Proving Temple's hypothesis for ¹Σg⁺, ³Σu⁺ and ¹Σu⁺ in B₂⁸⁺ at R = 1.25 bohr

Two electrons move in the continuum around fixed nuclei: B(1) and B(2) are a distance R apart, where R = 1.25. In atomic units Ĥ = h₁ + h₂ + 1/r₁₂, with h = −∇²/2 − 5/r_B(1) − 5/r_B(2). Energies omit the nuclear repulsion, 25/1.25 = 20. The point group is D∞h, of whose rotations about the z axis only multiples of 45° are used to sort the states. In each of the sectors ¹Σg⁺ (totally symmetric), ³Σu⁺ (transforming like z) and ¹Σu⁺, the levels are E₀ ≤ E₁ ≤ …, with each multiplet counted once. How much repulsion must a bound on E₁ keep for Temple's inequality to bound E₀?

Bounds are rounded outwards (lower ones and ρ down, upper ones up). Gaps and widths come from the printed numbers, and the gaps are rounded up.

For a normalized ψ of K symmetrized correlated Gaussians, λ = ⟨Ĥ⟩ is an upper bound and r = (Ĥ − λ)ψ is the residual. If λ < ρ ≤ E₁, then (Ĥ − E₀)(Ĥ − ρ) ≥ 0, which gives Temple's E₀ ≥ λ − ‖r‖²/(ρ − λ). Even with half its kinetic energy, h is certified to stay above −33. So with T the electrons' kinetic energy and any s > 0, Ĥ + c ≥ (T + s)/2 for c = 66 + s/2. Dividing the product by Ĥ + c discounts the residual's short wavelengths, and gives the weighted bound E₀ ≥ λ − μ(ρ + c)/(ρ − λ) for a certified μ ≥ 2⟨r|(T + s)⁻¹|r⟩. Both norms are rounded up far enough to cover the rounding of λ.

The states of h below −2.53 are counted by the eigenvalues above 1 of its Birman–Schwinger kernel. Expanding that in 1300 Sturmians, with a bound on the rest, shows that eigenvalue number 28 is at most 0.972, so there are only 27: 5×σg + 4×σu + 3×πu + 2×πg + 2×δg + δu + φu. Gaussian orbitals |i⟩ approximate those, and πu + 2×σg + 2×σu + πg more, marked °, allow for correlation. Bounds on their residuals prove h ≥ Σ eᵢ|i⟩⟨i| − 2.53(1 − P), where P projects on all 35. These are the main ones used below, with their radius about the centre of charge and their e:

orbital | √⟨r²⟩ | e
1σg | 0.683 | −16.753
1σu | 0.707 | −16.319
2σg | 0.765 | −7.808
3σg | 1.4 | −6.093
2σu | 1.5 | −5.636
4σg | 1.8 | −3.881
3σu | 1.5 | −3.712
6σg° | 1.3 | −1.816
5σu° | 1.2 | −1.763
6σu° | 1.4 | −0.352

Without repulsion a configuration has its bare energy, the sum of its e. A state with an electron outside P is only known to lie above −16.753 − 2.53 = −19.283, a ceiling on every bound from these orbitals. Bazley's projection restores part of the repulsion: by Cauchy–Schwarz, 1/r₁₂ is at least the operator that is (Q r₁₂ Q)⁻¹ on a set Q of configurations and 0 elsewhere, so that replacement lowers every level. A bound is set either by an eigenvalue of the matrix inside Q or by something left outside. Q starts from the lowest two configurations. Each later step adds the lowest one outside if that holds the bound down, and otherwise the one that gains most at that step. The first few give a certificate: with their bare energies D on a diagonal and a rounded matrix M ≥ Q r₁₂ Q, completing squares in D + M⁻¹ − x leaves as many negative ones as there are eigenvalues below x. That is done with the exact M⁻¹ and shown rounded, without terms under 0.0005, and rounding M and x can leave it a little below the table's row for the same configurations. The conclusions use each table's last row, and not these short certificates. Each table also shows how far below λ the two bounds on E₀ fall with that ρ, rounded up.

¹Σg⁺ has 7·8/2 (σg⊗σg) + 6·7/2 (σu⊗σu) + 4·5/2 (πu⊗πu) + 3·4/2 (πg⊗πg) + 2·3/2 (δg⊗δg) + 1·2/2 (δu⊗δu) + 1·2/2 (φu⊗φu) = 70 configurations. With K = 128 (14 s), λ = −32.326404, ‖r‖² = 3.68, s = 20, c = 76 and μ = 4.49×10⁻⁶.

added to Q | its bare energy | ρ set by | ρ | ρ − λ | Temple gap | weighted gap
nothing |  | (1σu)² | −32.64 | −0.313596 | no bound | no bound
(1σg)² | −16.753 − 16.753 = −33.506 | Q's matrix | −32.33 | −0.003596 | no bound | no bound
(1σu)² | −16.319 − 16.319 = −32.638 | Q's matrix | −30.69 | 1.636404 | 2.25 | 0.000125
1σg 2σg | −16.753 − 7.808 = −24.561 | Q's matrix | −30.63 | 1.696404 | 2.17 | 0.000121
1σu 2σu | −16.319 − 5.636 = −21.955 | Q's matrix | −30.61 | 1.716404 | 2.15 | 0.000119
1σu 6σu° | −16.319 − 0.352 = −16.671 | Q's matrix | −30.58 | 1.746404 | 2.11 | 0.000117
1σg 6σg° | −16.753 − 1.816 = −18.569 | Q's matrix | −30.56 | 1.766404 | 2.09 | 0.000116
all 70 |  | Q's matrix | −30.30 | 2.026404 | 1.82 | 0.000102

In this order it takes two configurations to lift ρ above λ. For the first three, with x = −30.63:

rows of M | rows of M⁻¹, to four decimals | diagonal of D + M⁻¹ − x
0.846  −0.416  0.047 | 1.5531  0.7630  0.0748 | −1.3229
−0.416  0.865  −0.186 | 0.7630  1.5834  0.2808 | −0.4246
0.047  −0.186  0.921 | 0.0748  0.2808  1.1387 | 7.2077

The quadratic form is about 7.208(v₃ + 0.010v₁ + 0.039v₂)² − 1.324(v₁ − 0.574v₂)² + 0.0009v₂². Outside Q nothing is below 1σg 3σg at −22.846, so E₁ ≥ −30.63.

³Σu⁺ has 7·6 (σg⊗σu) + 4·3 (πu⊗πg) + 2·1 (δg⊗δu) = 56 configurations. With K = 128 (12 s), λ = −32.23472996, ‖r‖² = 2.79, s = 20, c = 76 and μ = 1.51×10⁻⁶.

added to Q | its bare energy | ρ set by | ρ | ρ − λ | Temple gap | weighted gap
nothing |  | 1σu 2σg | −24.127 | 8.10772996 | 0.345 | 0.00000967
1σg 1σu | −16.753 − 16.319 = −33.072 | 1σu 2σg | −24.127 | 8.10772996 | 0.345 | 0.00000967
1σu 2σg | −16.319 − 7.808 = −24.127 | Q's matrix | −23.108 | 9.12672996 | 0.306 | 0.00000876
1σu 4σg | −16.319 − 3.881 = −20.200 | Q's matrix | −23.092 | 9.14272996 | 0.306 | 0.00000874
1σg 5σu° | −16.753 − 1.763 = −18.516 | Q's matrix | −23.077 | 9.15772996 | 0.305 | 0.00000873
1σg 3σu | −16.753 − 3.712 = −20.465 | Q's matrix | −23.056 | 9.17872996 | 0.304 | 0.00000871
1σu 6σg° | −16.319 − 1.816 = −18.135 | Q's matrix | −23.042 | 9.19272996 | 0.304 | 0.00000870
all 56 |  | Q's matrix | −22.990 | 9.24472996 | 0.302 | 0.00000866

Dropping the repulsion already gives ρ > λ. For the first three, with x = −23.093:

rows of M | rows of M⁻¹, to four decimals | diagonal of D + M⁻¹ − x
1.273  −0.160  −0.021 | 0.8025  0.1320  0.0223 | −9.1765
−0.160  1.003  −0.178 | 0.1320  1.0364  0.1033 | 0.0024
−0.021  −0.178  1.813 | 0.0223  0.1033  0.5620 | 3.4550

The quadratic form is about −9.177(v₁ − 0.014v₂ − 0.002v₃)² + 3.455(v₃ + 0.030v₂)² + 0.0012v₂². Outside Q nothing is below 1σu 3σg at −22.412, so E₁ ≥ −23.093, against the table's −23.092.

¹Σu⁺ has 7·6 (σg⊗σu) + 4·3 (πu⊗πg) + 2·1 (δg⊗δu) = 56 configurations. With K = 128 (13 s), λ = −30.1061028, ‖r‖² = 2.98, s = 20, c = 76 and μ = 4.08×10⁻⁶.

added to Q | its bare energy | ρ set by | ρ | ρ − λ | Temple gap | weighted gap
nothing |  | 1σu 2σg | −24.127 | 5.9791028 | 0.499 | 0.0000354
1σg 1σu | −16.753 − 16.319 = −33.072 | 1σu 2σg | −24.127 | 5.9791028 | 0.499 | 0.0000354
1σu 2σg | −16.319 − 7.808 = −24.127 | Q's matrix | −22.991 | 7.1151028 | 0.419 | 0.0000304
1σg 5σu° | −16.753 − 1.763 = −18.516 | Q's matrix | −22.961 | 7.1451028 | 0.418 | 0.0000303
1σg 3σu | −16.753 − 3.712 = −20.465 | Q's matrix | −22.915 | 7.1911028 | 0.415 | 0.0000302
1σu 4σg | −16.319 − 3.881 = −20.200 | Q's matrix | −22.882 | 7.2241028 | 0.413 | 0.0000300
1σu 6σg° | −16.319 − 1.816 = −18.135 | Q's matrix | −22.842 | 7.2641028 | 0.411 | 0.0000299
all 56 |  | Q's matrix | −22.800 | 7.3061028 | 0.408 | 0.0000298

Dropping the repulsion already gives ρ > λ. For the first three, with x = −22.963:

rows of M | rows of M⁻¹, to four decimals | diagonal of D + M⁻¹ − x
0.440  −0.103  −0.017 | 2.3410  0.2787  0.0775 | −7.7680
−0.103  0.912  −0.168 | 0.2787  1.1609  0.1787 | −0.0031
−0.017  −0.168  1.118 | 0.0775  0.1787  0.9225 | 5.3695

The quadratic form is about −7.768(v₁ − 0.036v₂ − 0.010v₃)² + 5.370(v₃ + 0.034v₂)² + 0.0007v₂². Outside Q nothing is below 1σu 3σg at −22.412, so E₁ ≥ −22.963, against the table's −22.961.

Below, E₀ is enclosed by λ and the smallest gap. Separate Ritz calculations bound E₁ from above. The width of E₀'s enclosure is given relative to the ionization energy (the ion's ground energy, from a separate trial function, less this level's upper bound: −16.748 + 32.326 = 15.578 for ¹Σg⁺, −16.748 + 32.234 = 15.486 for ³Σu⁺, −16.748 + 30.106 = 13.358 for ¹Σu⁺).

sector | leading configurations of E₀ → E₁ (uncertified) | E₀ | width | E₁ | E₁ − E₀
¹Σg⁺ | (1σg)² (69%) → (1σu)² (68%) | [−32.326506, −32.326404] | 0.00065% | [−30.3, −30.005] | [2.026, 2.322]
³Σu⁺ | 1σg 1σu (over 99%) → 1σu 2σg (99%) | [−32.23473862, −32.23472996] | 0.000056% | [−22.99, −22.950] | [9.244, 9.285]
¹Σu⁺ | 1σg 1σu (98%) → 1σu 2σg (97%) | [−30.1061326, −30.1061028] | 0.00022% | [−22.8, −22.684] | [7.306, 7.423]

The second Ritz value of ψ's Gaussians, −22.837 in ³Σu⁺ and −22.620 in ¹Σu⁺, is above E₁ and would be a false ρ. The lowest triplet is ³Σu⁺, as the same methods give ³Σg⁺ ≥ −23.411, ³Πu ≥ −23.070, ³Πg ≥ −22.643 and at least −20.429 in every other sector.